Two biased qubits with XX coupling, and one mode with transverse coupling

With Pauli matrices X, Y, Z and an untruncated oscillator a, in units of a's quantum,
H = 0.5(X₁ + X₂) + 1.5(Z₁ + Z₂) + 0.25X₁X₂ + a†a + 0.5(X₁ − X₂)(a + a†).
Bound the ground energy E from below, by sums of squares and by constraints on the ground state's moments.

Bounds are rounded outwards (lower ones down, upper ones up). Gaps and percentages come from the printed numbers, unless stated otherwise.

H is real and commutes with the relabelling (2 → 1, 1 → 2, a → −a). A Ritz state with up to 8 quanta gives E ≤ −3.30166790, which is S ≈ 0.153 below the uncoupled level at −3.149. Dropping the square A†A with A = 0.5(X₁ − X₂) + a leaves −0.5 + 0.5(X₁ + X₂) + 1.5(Z₁ + Z₂) + 0.75X₁X₂, so E ≥ −3.6910, a gap of 2.5 S.

Any other squares A†A may be dropped too, if what remains acts on the qubits alone. Letting A combine a, a† and qubit operators of the same symmetry gives −3.3068, closing 99% of that gap. Further terms in A, the best pair first, with the runners-up in brackets:
X₁X₂a and X₁X₂a†: −3.30194, 99.9% closed (in their place, the pair with Z₁Z₂a would reach about −3.30246 and that with Y₁Y₂a −3.30287).

Pruned and rounded, such a certificate is H = R + Σ Qᵢⱼvᵢ†vⱼ, with Q positive semidefinite and given by its lower triangle:
v = (X₁ − X₂, i(Y₁ − Y₂), a, a†),
Q = [0.386; −0.357, 0.352; 0.324, −0.19, 0.883; 0.176, −0.19, 0, 0.117].
Expanding reproduces H's terms with oscillators, here up to adjoints and relabelling:
X₁a: 0.324 + 0.176 = 0.5
a†a: 0.883 + 0.117 = 1
iY₁a: 0.19 − 0.19 = 0
What remains is R = −1.593 + 0.5(X₁ + X₂) + 0.786(Z₁ + Z₂) + 1.022X₁X₂ + 0.704Y₁Y₂, whose lowest eigenvalue gives E ≥ −3.32. This short version closes 95% of the first gap.

Allowing every A that is linear in the oscillator is the same as minimizing ⟨H⟩ over moments of degree 2 with all ⟨A†A⟩ ≥ 0, and gives −3.301693. An eigenstate also has ⟨[H, O]⟩ = 0, which that optimum violates. Of the most violated cases, these four gain most, with shares from unrounded bounds:
[H, X₁a] = −0.5 + 0.5X₁X₂ − X₁a + 3iY₁a has the mean 2.1e-4. Imposed alone, it closes under 1% of what is left.
[H, X₁a²] = −a + X₁X₂a − 2X₁a² + 3iY₁a² has the mean −3.5e-4. Imposed alone, it closes under 1% of what is left.
[H, X₁X₂a²] = X₁a − X₂a − 2X₁X₂a² + 3i(X₁Y₂a² + Y₁X₂a²) has the mean 3.6e-4. Imposed alone, it closes under 1% of what is left.
[H, iY₁Z₂a] = −0.5(Y₁Y₂ + Z₁Z₂) + 3X₁Z₂a + Y₁Y₂a − Z₁Z₂a − iY₁Z₂a − Y₁Y₂a² − Y₁Y₂a†a − Z₁Z₂a² − Z₁Z₂a†a has the mean 2.3e-4. Imposed alone, it closes under 1% of what is left.
A ground state has ⟨O†[H, O]⟩ ≥ 0 as well, since O cannot lower its energy. One case limits the fourth moment:
O = a²: ⟨X₁a†²a − X₂a†²a + 2a†²a²⟩ ≤ 0.

In the table O runs over the products whose commutator fits the degree, and ⟨Oᵢ†[H, Oⱼ]⟩ is a positive matrix.
constraints | moments | lower bound | gap/S | time
degree 2: squares | 29 | −3.301693 | 1.6e-4 | 9 ms
and [H, O] | 29 | −3.30166806 | 1.0e-6 | 20 ms
and O†[H, O] | 29 | −3.30166805 | 9.8e-7 | 40 ms
degree 4: squares alone | 68 | −3.301693 | 1.6e-4 | 30 ms
and O†[H, O] for O = a² | 68 | −3.3016719 | 2.6e-5 | 30 ms
and [H, O] | 68 | −3.30166796 | 3.9e-7 | 40 ms
and O†[H, O] | 68 | −3.30166793* | 2.0e-7 | 0.1 s
*Proved, but the solver was too inaccurate to tell whether these constraints give more.
Squares of degree 4 alone gain nothing, as their quartic terms cannot cancel. The solver's residuals are bounded with the ground state's ‖aᵏψ‖ ≤ 1, which follows from taking those powers for O. Maximizing ⟨H⟩ under the last row's constraints gives E ≤ −3.3016679 with no trial state.

With ⟨H⟩ held below the Ritz bound, the sixth row encloses these moments of the equal mixture of ground states:
moment | first row's optimum (uncertified) | proved
⟨X₁⟩ | −0.235 | [−0.2347, −0.2346]
⟨Z₁⟩ | −0.916 | [−0.9161, −0.9160]
⟨X₁X₂⟩ | −0.098 | [−0.0983, −0.0982]
⟨X₁a⟩ | −0.186 | [−0.1864, −0.1863]
⟨a²⟩ | 0.186 | [0.1863, 0.1864]
⟨a†a⟩ | 0.078 | [0.0783, 0.0784]